Frustration among twelve commuting Pauli strings on five qubits

Each site has a spin ½ with Pauli matrices X, Y, Z, and a string is a product of these. Using the relations among its commuting terms, find the lowest eigenvalue E₀ of
  (a) H = −2Y₁Z₂Y₃ + Z₁Y₂X₄ − X₁Z₃Y₄ + Z₁X₃Z₅ + Y₁Z₄Y₅ − X₂X₃Z₄ − 2Z₂Y₄Z₅ − 3Y₃X₄X₅ + 2X₁Z₂Z₃Z₅ − 3Y₁X₂X₃Y₅ − 2X₁X₃Z₄X₅ − 2Z₂Y₃Z₄Y₅
  (b) H = −5Y₁Z₂Y₃ − 4Z₁Y₂Y₄ − 5X₁X₂Z₅ + 2Y₁X₄Y₅ − 5Y₂X₃Y₅ − 5Z₂Z₄X₅ − 3Y₃Y₄Z₅ + 3Z₁Z₂Z₃Z₄ + 5Y₁X₂Z₃Y₅ + 5Y₁Z₂Y₄Z₅ + 5Z₁X₂X₄X₅ − 5Y₁Y₃Z₄X₅
  (c) H = −4Y₁X₂X₃ − 2Z₁Y₂X₄ − 2X₁Z₂Z₅ − 4X₁Z₃Y₄ − 2Z₁Y₃X₅ − 4Y₁Z₄Y₅ − 5Y₂Z₃Y₅ + 5X₂Y₄X₅ − 4X₃X₄Z₅ − 4Y₁Z₂Y₃Y₅ + 4Y₁X₂X₄Z₅ + 2Y₁X₃Y₄X₅
  (d) H = −2Z₁Y₂Y₄ − 2X₁Z₂X₅ − 2X₁Z₃Z₄ + 2Z₁X₃Z₅ − Y₁X₄Y₅ − Y₂Z₃Y₅ + X₂Z₄Z₅ − 2Y₃Y₄X₅ − Y₁Y₂Z₃X₄ − 2Y₁Y₃Z₄Z₅ + X₁X₃X₄X₅ − 2Y₂X₃Y₄Z₅

(a) Give each string the sign that H favours: g₁ = Y₁Z₂Y₃, g₂ = −Z₁Y₂X₄, g₃ = X₁Z₃Y₄, g₄ = −Z₁X₃Z₅, g₅ = −Y₁Z₄Y₅, g₆ = X₂X₃Z₄, g₇ = Z₂Y₄Z₅, g₈ = Y₃X₄X₅, g₉ = −X₁Z₂Z₃Z₅, g₁₀ = Y₁X₂X₃Y₅, g₁₁ = X₁X₃Z₄X₅, g₁₂ = Z₂Y₃Z₄Y₅. With the projectors uₖ = (1 − gₖ)/2,
  H = −21 + 4u₁ + 2u₂ + 2u₃ + 2u₄ + 2u₅ + 2u₆ + 4u₇ + 6u₈ + 4u₉ + 6u₁₀ + 4u₁₁ + 4u₁₂.

Where a product is −1, at least one factor is −1. Among the frustrated products are
  g₁g₅g₁₂ = (−Z₂Y₃Z₄Y₅)(Z₂Y₃Z₄Y₅) = −1, so u₁ + u₅ + u₁₂ ≥ 1
  g₃g₇g₉ = (X₁Z₂Z₃Z₅)(−X₁Z₂Z₃Z₅) = −1, so u₃ + u₇ + u₉ ≥ 1
  g₂g₈g₉g₁₀ = (−Z₁Y₂Y₃X₅)(−X₁Z₂Z₃Z₅)(Y₁X₂X₃Y₅) = (−Y₁X₂X₃Y₅)(Y₁X₂X₃Y₅) = −1, so u₂ + u₈ + u₉ + u₁₀ ≥ 1
With weights 2, 2 and 2 they add up to 2u₁ + 2u₂ + 2u₃ + 2u₅ + 2u₇ + 2u₈ + 4u₉ + 2u₁₀ + 2u₁₂ ≥ 6. No coefficient exceeds H's, so E₀ ≥ −21 + 6 = −15.

The strings g₁, g₂, g₃, g₄ and g₅ are independent, so some state has g₁ = g₄ = 1, g₂ = g₃ = g₅ = −1. In it
  g₆ = g₁g₂g₃ = 1
  g₇ = −g₁g₃g₄ = 1
  g₈ = g₃g₄g₅ = 1
  g₉ = g₁g₄ = 1
  g₁₀ = −g₁g₂g₃g₅ = 1
  g₁₁ = −g₄g₅ = 1
  g₁₂ = −g₁g₅ = 1
It pays for g₂, g₃ and g₅, and has energy −21 + 2 + 2 + 2 = −15. The bounds meet, so E₀ = −15.

(b) Let g₁ = Y₁Z₂Y₃, g₂ = Z₁Y₂Y₄, g₃ = X₁X₂Z₅, g₄ = −Y₁X₄Y₅, g₅ = Y₂X₃Y₅, g₆ = Z₂Z₄X₅, g₇ = Y₃Y₄Z₅, g₈ = −Z₁Z₂Z₃Z₄, g₉ = −Y₁X₂Z₃Y₅, g₁₀ = −Y₁Z₂Y₄Z₅, g₁₁ = −Z₁X₂X₄X₅, g₁₂ = Y₁Y₃Z₄X₅. Then
  H = −52 + 10u₁ + 8u₂ + 10u₃ + 4u₄ + 10u₅ + 10u₆ + 6u₇ + 6u₈ + 10u₉ + 10u₁₀ + 10u₁₁ + 10u₁₂.

Among the frustrated products are
  g₁g₇g₁₀ = (Y₁Z₂Y₄Z₅)(−Y₁Z₂Y₄Z₅) = −1, so u₁ + u₇ + u₁₀ ≥ 1
  g₄g₆g₁₀ = (Y₁Z₂Y₄Z₅)(−Y₁Z₂Y₄Z₅) = −1, so u₄ + u₆ + u₁₀ ≥ 1
With weights 6 and 4 they add up to 6u₁ + 4u₄ + 4u₆ + 6u₇ + 10u₁₀ ≥ 10, so E₀ ≥ −52 + 10 = −42.

The strings g₁, g₂, g₃, g₄ and g₅ are independent, so some state has g₁ = g₂ = g₃ = g₄ = g₅ = 1. In it
  g₆ = g₂g₃g₄ = 1
  g₇ = g₁g₂g₃ = 1
  g₈ = g₁g₂g₄g₅ = 1
  g₉ = g₁g₅ = 1
  g₁₀ = −g₂g₃ = −1
  g₁₁ = g₃g₄ = 1
  g₁₂ = g₁g₂g₃g₄ = 1
It pays for g₁₀, and has energy −52 + 10 = −42. The bounds meet, so E₀ = −42.

(c) Let g₁ = Y₁X₂X₃, g₂ = Z₁Y₂X₄, g₃ = X₁Z₂Z₅, g₄ = X₁Z₃Y₄, g₅ = Z₁Y₃X₅, g₆ = Y₁Z₄Y₅, g₇ = Y₂Z₃Y₅, g₈ = −X₂Y₄X₅, g₉ = X₃X₄Z₅, g₁₀ = Y₁Z₂Y₃Y₅, g₁₁ = −Y₁X₂X₄Z₅, g₁₂ = −Y₁X₃Y₄X₅. Then
  H = −42 + 8u₁ + 4u₂ + 4u₃ + 8u₄ + 4u₅ + 8u₆ + 10u₇ + 10u₈ + 8u₉ + 8u₁₀ + 8u₁₁ + 4u₁₂.

Among the frustrated products are
  g₆g₈g₁₁ = (Y₁X₂X₄Z₅)(−Y₁X₂X₄Z₅) = −1, so u₆ + u₈ + u₁₁ ≥ 1
  g₂g₅g₇g₉ = (Y₂Y₃X₄X₅)(Y₂Z₃Y₅)(X₃X₄Z₅) = (−X₃X₄Z₅)(X₃X₄Z₅) = −1, so u₂ + u₅ + u₇ + u₉ ≥ 1
With weights 8 and 4 they add up to 4u₂ + 4u₅ + 8u₆ + 4u₇ + 8u₈ + 4u₉ + 8u₁₁ ≥ 12, so E₀ ≥ −42 + 12 = −30.

The strings g₁, g₂, g₃, g₄ and g₅ are independent, so some state has g₁ = g₃ = g₄ = g₅ = 1, g₂ = −1. In it
  g₆ = −g₁g₂g₃g₄g₅ = 1
  g₇ = g₁g₃g₅ = 1
  g₈ = g₁g₄g₅ = 1
  g₉ = −g₁g₂g₃ = 1
  g₁₀ = g₃g₅ = 1
  g₁₁ = g₂g₃ = −1
  g₁₂ = g₄g₅ = 1
It pays for g₂ and g₁₁, and has energy −42 + 4 + 8 = −30. The bounds meet, so E₀ = −30.

(d) Let g₁ = Z₁Y₂Y₄, g₂ = X₁Z₂X₅, g₃ = X₁Z₃Z₄, g₄ = −Z₁X₃Z₅, g₅ = Y₁X₄Y₅, g₆ = Y₂Z₃Y₅, g₇ = −X₂Z₄Z₅, g₈ = Y₃Y₄X₅, g₉ = Y₁Y₂Z₃X₄, g₁₀ = Y₁Y₃Z₄Z₅, g₁₁ = −X₁X₃X₄X₅, g₁₂ = Y₂X₃Y₄Z₅. Then
  H = −19 + 4u₁ + 4u₂ + 4u₃ + 4u₄ + 2u₅ + 2u₆ + 2u₇ + 4u₈ + 2u₉ + 4u₁₀ + 2u₁₁ + 4u₁₂.

Among the frustrated products are
  g₁g₃g₉ = (−Y₁Y₂Z₃X₄)(Y₁Y₂Z₃X₄) = −1, so u₁ + u₃ + u₉ ≥ 1
  g₃g₄g₁₀ = (−Y₁Y₃Z₄Z₅)(Y₁Y₃Z₄Z₅) = −1, so u₃ + u₄ + u₁₀ ≥ 1
  g₄g₅g₁₁ = (X₁X₃X₄X₅)(−X₁X₃X₄X₅) = −1, so u₄ + u₅ + u₁₁ ≥ 1
  g₆g₈g₁₂ = (−Y₂X₃Y₄Z₅)(Y₂X₃Y₄Z₅) = −1, so u₆ + u₈ + u₁₂ ≥ 1
With weights 2, 2, 2 and 2 they add up to 2u₁ + 4u₃ + 4u₄ + 2u₅ + 2u₆ + 2u₈ + 2u₉ + 2u₁₀ + 2u₁₁ + 2u₁₂ ≥ 8, so E₀ ≥ −19 + 8 = −11.

The strings g₁, g₂, g₃, g₄ and g₅ are independent, so some state has g₁ = g₂ = g₃ = g₅ = 1, g₄ = −1. In it
  g₆ = −g₁g₃g₅ = −1
  g₇ = g₁g₂g₅ = 1
  g₈ = −g₃g₄g₅ = 1
  g₉ = −g₁g₃ = −1
  g₁₀ = −g₃g₄ = 1
  g₁₁ = −g₄g₅ = 1
  g₁₂ = −g₁g₄ = 1
It pays for g₄, g₆ and g₉, and has energy −19 + 4 + 2 + 2 = −11. The bounds meet, so E₀ = −11.